Ising model on the star lattice, with J₁, J₂, J₅ and J₆

The infinite star lattice has sites (0,−5), (−5,0), (5,0), (3,1), (1,3), (0,5), repeated with periods (4,4) and (−4,8), with metric R² = x² + xy + y². Each site has a spin σ = ±1, and H = Σ J σᵢσⱼ, counting each pair once, with couplings labelled by symmetry class.

class | R² | example | pairs per site
1 | 3 | (5,0) to (3,1) | 1
2 | 4 | (3,1) to (1,3) | 1/2
5 | 27 | (7,0) to (1,3) | 1
6 | 28 | (5,0) to (−1,4) | 1

Bound the ground-state energy per site, E₀, for (J₁, J₂, J₅, J₆) = (3, 2, −1, −1), (3, −1, −1, 1), (−5, −2, 4, 5), (−3, −1, 2, 1) and (8, −1, −2, 1).

With spatial averages C = ⟨σᵢσⱼ⟩, the energy per site is E = J₁C₁ + (1/2)J₂C₂ + J₅C₅ + J₆C₆. An inequality that holds in every state of a small cluster can be averaged over all the cluster's symmetry images. That makes it a linear constraint on these moments in any configuration, periodic or not. Below, a, b, c, … are the values on a cluster's sites, in order, and brackets give the classes of their pairs. Each step adds a constraint that the last optimum violates, and minimizes E again. The steps were picked from a wider search, with the final certificate known.

For (3, 2, −1, −1), E = 3C₁ + C₂ − C₅ − C₆. Term by term, E ≥ −6 at the moments (C₁, C₂, C₅, C₆) = (−1, −1, 1, 1).
On the equilateral triangle a (4,−1), b (5,0), c (3,1) [all pairs in class 1], ⟨(a+b+c)²⟩ = 3 + 6C₁ ≥ 1, as the sum is odd, so L₁ = 1 + 3C₁ ≥ 0. It was −2 at the last optimum; now linear programming gives E ≥ −4 at (−1/3, −1, 1, 1).
On the 4-site cluster a (7,0), b (1,3), c (3,1), d (5,0) [cd in class 1; bc, da in 2; ab in 5], one of a = b, b ≠ c, c ≠ d, d ≠ a must fail. Their failure rates obey (1 − C₅)/2 + 2(1 + C₂)/2 + (1 + C₁)/2 ≥ 1, or L₂ = 2 + C₁ + 2C₂ − C₅ ≥ 0. It was −4/3; now E ≥ −10/3 at (−1/3, −1/3, 1, 1).
On a (3,1), b (−3,4), c (−5,0), d (1,−4), e (4,−1) [ea in 1; ab, de in 5; bc, cd in 6], one of a = b, b = c, c = d, d = e, e ≠ a must fail. Their failure rates obey 2(1 − C₅)/2 + 2(1 − C₆)/2 + (1 + C₁)/2 ≥ 1, or L₃ = 3 + C₁ − 2C₅ − 2C₆ ≥ 0. It was −4/3; now E ≥ −3 at (−1/3, −2/3, 1/3, 1).
On the parallelogram a (5,0), b (−1,4), c (1,3), d (3,1) [bc, da in 1; cd in 2; ab in 6], one of a = b, b ≠ c, c ≠ d, d ≠ a must fail. Their failure rates obey (1 − C₆)/2 + 2(1 + C₁)/2 + (1 + C₂)/2 ≥ 1, or L₄ = 2 + 2C₁ + C₂ − C₆ ≥ 0. It was −1/3; now E ≥ −26/9 at (−1/3, −5/9, 5/9, 7/9).
The certificate is E + 26/9 = (5/9)L₁ + (1/3)L₂ + (1/3)L₃ + (1/3)L₄, in which no term is negative. From above, a search of periodic cells suggests σ = −1 only where 7x + y ≡ 1, 2, 3, 5, 9, 10, 18, 19, 23 mod 24 (36-site cell). Per cell 24 of 36, 14 of 18, 8 of 36 and 4 of 36 pairs are antiparallel, which matches the optimum, so E₀ = −26/9.
Relative to the ordering energy (a uniformly random configuration’s energy minus this one’s), 26/9, the gap went 108%, 38%, 15%, 3.8%, 0, and dropping one constraint reopens it to 38% (L₁), 15% (L₂), 15% (L₃) or 3.8% (L₄). For general couplings the multipliers are (12J₁ − 5J₂ − 8J₅ + 14J₆)/36 on L₁, (J₂ − 2J₅ + 2J₆)/6 on L₂, (−J₂ − 4J₅ − 2J₆)/12 on L₃ and (J₂ + 4J₅ − 4J₆)/6 on L₄. Varying J₂ alone, the proof holds for 0 ≤ J₂ ≤ 6. Below 0 the structure is beaten by σ = −1 only where x − y ≡ 1, 2, 3 mod 8 (12-site cell), with moments (−1/3, 1/3, 1, 1/3). Above 6 it is beaten by σ = −1 only where 3x + y ≡ 1, 2, 7 mod 8 (12-site cell), with moments (−1/3, −1, −1/3, 1/3).

For (3, −1, −1, 1), E = 3C₁ − (1/2)C₂ − C₅ + C₆. With L₁ to L₄, E ≥ −7/2 at (−1/3, 1, 1, −1).
On a (5,0), b (3,1), c (1,3), d (7,0) [ab in 1; bc, da in 2; cd in 5], one of a ≠ b, b = c, c = d, d = a must fail. Their failure rates obey (1 + C₁)/2 + 2(1 − C₂)/2 + (1 − C₅)/2 ≥ 1, or L₅ = 2 + C₁ − 2C₂ − C₅ ≥ 0. It was −4/3; now E ≥ −19/6 at (−1/3, 1/3, 1, −1).
On a (−3,4), b (3,1), c (4,−1), d (1,−4), e (−5,0) [bc in 1; ab, cd in 5; de, ea in 6], one of a = b, b ≠ c, c = d, d ≠ e, e ≠ a must fail. Their failure rates obey 2(1 − C₅)/2 + (1 + C₁)/2 + 2(1 + C₆)/2 ≥ 1, or L₆ = 3 + C₁ − 2C₅ + 2C₆ ≥ 0. It was −4/3; now E ≥ −8/3 at (−1/3, 2/3, 1/3, −1).
On the parallelogram a (3,1), b (1,3), c (−1,4), d (5,0) [bc, da in 1; ab in 2; cd in 6], one of a = b, b ≠ c, c ≠ d, d ≠ a must fail. Their failure rates obey (1 − C₂)/2 + 2(1 + C₁)/2 + (1 + C₆)/2 ≥ 1, or L₇ = 2 + 2C₁ − C₂ + C₆ ≥ 0. It was −1/3; now E ≥ −47/18 at (−1/3, 5/9, 5/9, −7/9).
The certificate is E + 47/18 = (25/36)L₁ + (1/6)L₅ + (5/12)L₆ + (1/6)L₇. Take σ = −1 only where x + y ≡ 0, 1, 3, 5, 7, 8, 11, 16, 21 mod 24 (36-site cell). Per cell 24 of 36, 4 of 18, 8 of 36 and 32 of 36 pairs are antiparallel, which matches the optimum, so E₀ = −47/18.
Relative to the ordering energy, 47/18, the gap went 34%, 21%, 2.1%, 0, and dropping one constraint reopens it to 53% (L₁), 8.5% (L₅), 21% (L₆) or 2.1% (L₇). As C₆ = −7/9 − (7/18)L₁ − (1/3)L₅ + (1/6)L₆ + (2/3)L₇, any configuration within ε of E₀ has −7/9 − 2ε ≤ C₆ ≤ −7/9 + 4ε.

For (−5, −2, 4, 5), E = −5C₁ − C₂ + 4C₅ + 5C₆. With L₁ to L₇, E ≥ −15 at (1, 1, −1, −1).
On (4,−3), (7,0), (1,3) [all pairs in class 5], (a+b+c)² ≥ 1 gives L₈ = 1 + 3C₅ ≥ 0. It was −2; now E ≥ −37/3 at (1, 1, −1/3, −1).
On the parallelogram a (5,0), b (3,1), c (1,3), d (−1,4) [ab, cd in 1; bc in 2; da in 6], one of a = b, b = c, c = d, d ≠ a must fail. Their failure rates obey 2(1 − C₁)/2 + (1 − C₂)/2 + (1 + C₆)/2 ≥ 1, or L₉ = 2 − 2C₁ − C₂ + C₆ ≥ 0. It was −2; now E ≥ −31/3 at (1, −1, −1/3, −1).
On a (1,3), b (−1,4), c (5,0), d (7,0) [ab in 1; cd in 2; da in 5; bc in 6], one of a = b, b ≠ c, c ≠ d, d ≠ a must fail. Their failure rates obey (1 − C₁)/2 + (1 + C₆)/2 + (1 + C₂)/2 + (1 + C₅)/2 ≥ 1, or L₁₀ = 2 − C₁ + C₂ + C₅ + C₆ ≥ 0. It was −4/3; now E ≥ −9 at (5/9, −1/9, −1/3, −1).
On a (7,0), b (8,1), c (4,−1), d (0,5), e (1,3) [ab, de in 1; ea in 5; bc, cd in 6], one of a = b, b ≠ c, c ≠ d, d = e, e ≠ a must fail. Their failure rates obey 2(1 − C₁)/2 + 2(1 + C₆)/2 + (1 + C₅)/2 ≥ 1, or L₁₁ = 3 − 2C₁ + C₅ + 2C₆ ≥ 0. It was −4/9; now E ≥ −25/3 at (1/3, 1/3, −1/3, −1).
On a (−3,4), b (−4,3), c (0,5), d (4,−1), e (1,−4), f (−5,0) [ab in 1; de in 5; bc, cd, ef, fa in 6], one of a = b, b ≠ c, c ≠ d, d ≠ e, e ≠ f, f ≠ a must fail. Their failure rates obey (1 − C₁)/2 + 4(1 + C₆)/2 + (1 + C₅)/2 ≥ 1, or L₁₂ = 4 − C₁ + C₅ + 4C₆ ≥ 0. It was −2/3; now E ≥ −73/9 at (5/9, 1/9, −1/3, −7/9).
The certificate is E + 73/9 = (7/9)L₈ + L₉ + (4/3)L₁₁ + (1/3)L₁₂. Take σ = −1 only at (1,−16), (8,−9), (0,−5), (1,−4), (3,−4), (−1,−3), (−8,−1), (−7,0), (19,0), (−16,1), (−9,1), (3,1), (8,1), (1,3), (8,3), (−1,4), (9,4), (0,5), (7,5), (−7,7), (−9,8), (−8,9), (−3,11), (1,15), with periods (12,12), (−12,24) (54-site cell). Per cell 12 of 54, 12 of 27, 36 of 54 and 48 of 54 pairs are antiparallel, which matches the optimum, so E₀ = −73/9.
Relative to the ordering energy, 73/9, the gap went 85%, 52%, 27%, 11%, 2.7%, 0, and dropping one constraint reopens it to 19% (L₈), 11% (L₉), 4.4% (L₁₁) or 2.7% (L₁₂). The simpler choice of σ = −1 only where x + y ≡ 0, 1, 7 mod 8 (12-site cell) has moments (1, −1/3, −1/3, −1/3), so the certificate's nonzero term is L₁₂ = 4/3, and it lies (1/3)·(4/3) = 4/9 above the lower bound.

For (−3, −1, 2, 1), E = −3C₁ − (1/2)C₂ + 2C₅ + C₆. With L₁ to L₁₂, E ≥ −23/6 at (1, −1/3, −1/3, −1/3).
The certificate is E + 23/6 = (7/12)L₈ + (3/4)L₉ + (1/4)L₁₀ + (5/4)(1 − C₁). Take σ = −1 only where x + y ≡ 0, 1, 7 mod 8 (12-site cell). Per cell 0 of 12, 4 of 6, 8 of 12 and 8 of 12 pairs are antiparallel, which matches the optimum, so E₀ = −23/6.
Relative to the ordering energy, 23/6, dropping one constraint reopens the gap to 30% (L₈) or 17% (L₉). Dropping just L₁₀ costs nothing. The simpler choice of σ = −1 only where x − y ≡ 2 mod 3 (6-site cell) has moments (1, −1, 1, −1), so the certificate's nonzero term is L₈ = 4, and it lies (7/12)·4 = 7/3 above the lower bound.

For (8, −1, −2, 1), E = 8C₁ − (1/2)C₂ − 2C₅ + C₆. With L₁ to L₁₂, E ≥ −31/6 at (−1/3, 1/3, 1, −1/3).
The certificate is E + 31/6 = (29/12)L₁ + (1/4)L₅ + (1/2)L₆ + (3/4)(1 − C₅). Take σ = −1 only where y ≡ 0, 1, 3, 4, 7, 13 mod 16 (24-site cell). Per cell 16 of 24, 4 of 12, 0 of 24 and 16 of 24 pairs are antiparallel, which matches the optimum, so E₀ = −31/6.
Relative to the ordering energy, 31/6, dropping one constraint reopens the gap to 94% (L₁), 6.5% (L₅) or 13% (L₆). For general couplings the multipliers are (4J₁ + J₂ − 2J₆)/12 on L₁, −J₂/4 on L₅, J₆/2 on L₆ and (J₂ − 4J₅ − 4J₆)/4 on (1 − C₅). Varying J₅ alone, the proof holds for J₅ ≤ −5/4.

The searches whose results were kept took 0.3 s.